A one-dimensional cluster A₂B₂C with contact forces

The real line holds two bosons A of mass 1, two bosons B of mass 4 and one particle C of mass 1. H = Σpᵢ²/2mᵢ + Σgᵢⱼδ(xᵢ − xⱼ) over ten pairs (ħ = 1), where g(AA) = −1, g(AB) = −1, g(AC) = −1, g(BB) = −2 and g(BC) = −2. Is A₂B₂C stable, and where is the bottom E of its spectrum?

Decimal bounds, including those on the margin of stability, are rounded outwards (lower ones down, upper ones up). Percentages come from the printed bounds.

A pair of reduced mass μ has the cusp exp(−κ|x|), with κ = −μg: κ(AA) = 1 × 1/2 = 1/2, κ(AB) = 1 × 4/5 = 4/5, κ(AC) = 1 × 1/2 = 1/2, κ(BB) = 2 × 2 = 4 and κ(BC) = 2 × 4/5 = 8/5. So A₂ is bound at −½ × 1/2 × 1 = −1/4, AB is bound at −½ × 4/5 × 1 = −2/5, AC is bound at −½ × 1/2 × 1 = −1/4, B₂ is bound at −½ × 4 × 2 = −4 and BC is bound at −½ × 8/5 × 2 = −8/5.

Hall–Post: the internal kinetic energy is the sum of the pairs' relative ones with weights (mᵢ + mⱼ)/11, and each weight divides that pair's energy. That gives E ≥ −(1/4)/(2/11) − 4 × (2/5)/(5/11) − 2 × (1/4)/(2/11) − 4/(8/11) − 2 × (8/5)/(5/11) = −4037/200 = −20.1850.

Barta: E is at least the least Hψ/ψ of any positive ψ. The product ψ of the ten cusps cancels every δ, and decays in each gap at the rate a = Σκ of the pairs spanning it. With vᵢ = −∂ᵢ ln ψ/mᵢ, the 16 orderings up to reflection have
ordering | a | v | Hψ/ψ = −Σ½mv² | probability, rounded to sum to 1
AABBC | 13/5, 21/5, 41/5, 21/5 | −13/5, −8/5, −1, 1, 21/5 | −437/25 | 0.1306
AABCB | 13/5, 21/5, 41/5, 36/5 | −13/5, −8/5, −1, 1, 9/5 | −341/25 | 0.0762
AACBB | 13/5, 21/5, 32/5, 36/5 | −13/5, −8/5, −11/5, −1/5, 9/5 | −341/25 | 0.0976
ABABC | 13/5, 41/5, 41/5, 21/5 | −13/5, −7/5, 0, 1, 21/5 | −453/25 | 0.0669
ABACB | 13/5, 41/5, 41/5, 36/5 | −13/5, −7/5, 0, 1, 9/5 | −357/25 | 0.0390
ABBAC | 13/5, 41/5, 29/5, 21/5 | −13/5, −7/5, 3/5, 8/5, 21/5 | −453/25 | 0.0946
ABBCA | 13/5, 41/5, 29/5, 13/5 | −13/5, −7/5, 3/5, 16/5, 13/5 | −413/25 | 0.1528
ABCAB | 13/5, 41/5, 41/5, 36/5 | −13/5, −7/5, 0, 1, 9/5 | −357/25 | 0.0390
ABCBA | 13/5, 41/5, 41/5, 13/5 | −13/5, −7/5, 0, 7/5, 13/5 | −73/5 | 0.0540
ACABB | 13/5, 29/5, 32/5, 36/5 | −13/5, −16/5, −3/5, −1/5, 9/5 | −381/25 | 0.0707
ACBAB | 13/5, 29/5, 41/5, 36/5 | −13/5, −16/5, −3/5, 1, 9/5 | −81/5 | 0.0552
BAABC | 36/5, 41/5, 41/5, 21/5 | −9/5, −1, 0, 1, 21/5 | −89/5 | 0.0242
BAACB | 36/5, 41/5, 41/5, 36/5 | −9/5, −1, 0, 1, 9/5 | −349/25 | 0.0141
BABAC | 36/5, 41/5, 29/5, 21/5 | −9/5, −1, 3/5, 8/5, 21/5 | −89/5 | 0.0342
BACAB | 36/5, 41/5, 41/5, 36/5 | −9/5, −1, 0, 1, 9/5 | −349/25 | 0.0071
BBAAC | 36/5, 32/5, 29/5, 21/5 | −9/5, 1/5, 3/5, 8/5, 21/5 | −421/25 | 0.0438
The least value, in ABABC and ABBAC, proves E ≥ −453/25 = −18.1200. The probabilities go as 1/Πa, halved for ABCBA and BACAB with no separate mirror image, and averaging with their unrounded values gives E ≤ −16.0509.

The v need not be a gradient. Squaring ∂ᵢ + mᵢvᵢ proves E ≥ −max Σ½mv² whenever the separation speeds of two neighbours, before and after their exchange, add up to at least −2g: 2 for AA, 2 for AB, 2 for AC, 4 for BB and 4 for BC. The optimum rounds to this, with v reversed and negated in mirror images.
ordering | v | Σ½mv²
AABBC | −2.66, −1.66, −0.94, 1.06, 3.8 | 16.15
AABCB | −2.82, −1.82, −1.03, 0.75, 2.01 | 16.11565
AACBB | −2.94, −1.94, −2.32, −0.1, 1.9 | 16.1348
ABABC | −2.51, −1.35, −0.07, 1.04, 3.78 | 16.1049
ABACB | −2.68, −1.46, −0.25, 0.74, 2 | 16.15945
ABBAC | −2.45, −1.37, 0.63, 1.52, 3.86 | 16.15385
ABBCA | −2.47, −1.42, 0.58, 3.06, 2.72 | 16.13705
ABCAB | −2.71, −1.51, 0.02, 1.03, 1.93 | 16.2127
ABCBA | −2.62, −1.52, 0, 1.52, 2.62 | 16.106
ACABB | −2.91, −3.11, −0.73, −0.16, 1.84 | 16.15895
ACBAB | −2.79, −3.04, −0.57, 0.86, 1.81 | 16.08465
BAABC | −1.78, −0.94, 0.06, 1.04, 3.8 | 16.1636
BAACB | −1.89, −1.11, −0.11, 0.77, 2.01 | 16.14295
BABAC | −1.77, −0.85, 0.6, 1.62, 3.87 | 16.1477
BACAB | −1.92, −1.12, 0, 1.12, 1.92 | 16
BBAAC | −1.8, 0.2, 0.75, 1.75, 3.95 | 16.17375
In ABBCA, for instance, AB has 1.05 + 0.95 = 2 with BABCA, BB has 2 × 2 = 4, BC has 2.48 + 1.52 = 4 with ABCBA and CA has −0.34 + 2.34 = 2 with ABBAC. Hence E ≥ −16.2127.

For an upper bound, let the rate in a gap depend freely on the two groups that it separates: a = 2.6 for A–AB₂C, 7.4 for B–A₂BC, 3.9 for C–A₂B₂, 4.4 for A₂–B₂C, 8.3 for AB–ABC, 5.7 for AC–AB₂, 6.6 for B₂–A₂C and 8.3 for BC–A₂B.
ordering | probability | v | Σ½mv² | contacts Σga
AABBC | 0.1339 | −2.6, −1.8, −0.975, 1.1, 3.9 | 16.93 | −2.6 − 4.4 − 16.6 − 7.8 = −31.4
AABCB | 0.0705 | −2.6, −1.8, −0.975, 0.9, 1.85 | 14.15 | −2.6 − 4.4 − 16.6 − 14.8 = −38.4
AACBB | 0.0887 | −2.6, −1.8, −2.2, −0.2, 1.85 | 14.35 | −2.6 − 4.4 − 13.2 − 14.8 = −35
ABABC | 0.0710 | −2.6, −1.425, 0, 1.1, 3.9 | 17.47 | −2.6 − 8.3 − 8.3 − 7.8 = −27
ABACB | 0.0374 | −2.6, −1.425, 0, 0.9, 1.85 | 14.69 | −2.6 − 8.3 − 8.3 − 14.8 = −34
ABBAC | 0.1033 | −2.6, −1.425, 0.65, 1.8, 3.9 | 17.51 | −2.6 − 16.6 − 5.7 − 3.9 = −28.8
ABBCA | 0.1550 | −2.6, −1.425, 0.65, 3.1, 2.6 | 16.47 | −2.6 − 16.6 − 11.4 − 2.6 = −33.2
ABCAB | 0.0374 | −2.6, −1.425, 0, 0.9, 1.85 | 14.69 | −2.6 − 16.6 − 8.3 − 7.4 = −34.9
ABCBA | 0.0532 | −2.6, −1.425, 0, 1.425, 2.6 | 14.88 | −2.6 − 16.6 − 16.6 − 2.6 = −38.4
ACABB | 0.0685 | −2.6, −3.1, −0.9, −0.2, 1.85 | 15.52 | −2.6 − 5.7 − 6.6 − 14.8 = −29.7
ACBAB | 0.0545 | −2.6, −3.1, −0.65, 0.9, 1.85 | 16.28 | −2.6 − 11.4 − 8.3 − 7.4 = −29.7
BAABC | 0.0249 | −1.85, −0.9, 0, 1.1, 3.9 | 17.28 | −7.4 − 8.3 − 8.3 − 7.8 = −31.8
BAACB | 0.0131 | −1.85, −0.9, 0, 0.9, 1.85 | 14.50 | −7.4 − 8.3 − 8.3 − 14.8 = −38.8
BABAC | 0.0363 | −1.85, −0.9, 0.65, 1.8, 3.9 | 17.32 | −7.4 − 8.3 − 5.7 − 3.9 = −25.3
BACAB | 0.0066 | −1.85, −0.9, 0, 0.9, 1.85 | 14.50 | −7.4 − 8.3 − 8.3 − 7.4 = −31.4
BBAAC | 0.0457 | −1.85, 0.2, 0.9, 1.8, 3.9 | 16.56 | −14.8 − 6.6 − 5.7 − 3.9 = −31
The unrounded entries give E ≤ −16.0903, and sums of 3, 8 and 24 such functions, with identical particles told apart and then symmetrized, give −16.0991, −16.1054 and −16.1084 (1.9 s).

Against E ≤ −16.1084, relative gaps are 25% for Hall–Post, 12% for Barta and 0.19% for the unrounded v, whose bound is −16.1393 (30 ms). Uncertified, the optimum's multipliers (and the trial state) give probability 0.158 (0.156) to ABBCA, 0.138 (0.135) to AABBC and 0.111 (0.106) to ABBAC, the trial state's three likeliest orderings, while ⟨δ⟩ is 1.38 (1.37) for AA, 1.88 (1.89) for AB, 1.58 (1.55) for AC, 4.69 (4.72) for BB and 2.71 (2.68) for BC.

The same bound on the fragments gives thresholds of at least −12.1199 for A + AB₂C, at least −9.6040 for A₂ + B₂C, at least −7.9610 for C + A₂B₂, at least −5.7366 for AC + AB₂, −5 for B₂ + A₂C, at least −4.8000 for B + A₂BC, at least −3.1666 for AB + ABC and at least −3.0035 for BC + A₂B. So A₂B₂C is stable, by at least 3.9885, or about 25% of |E|.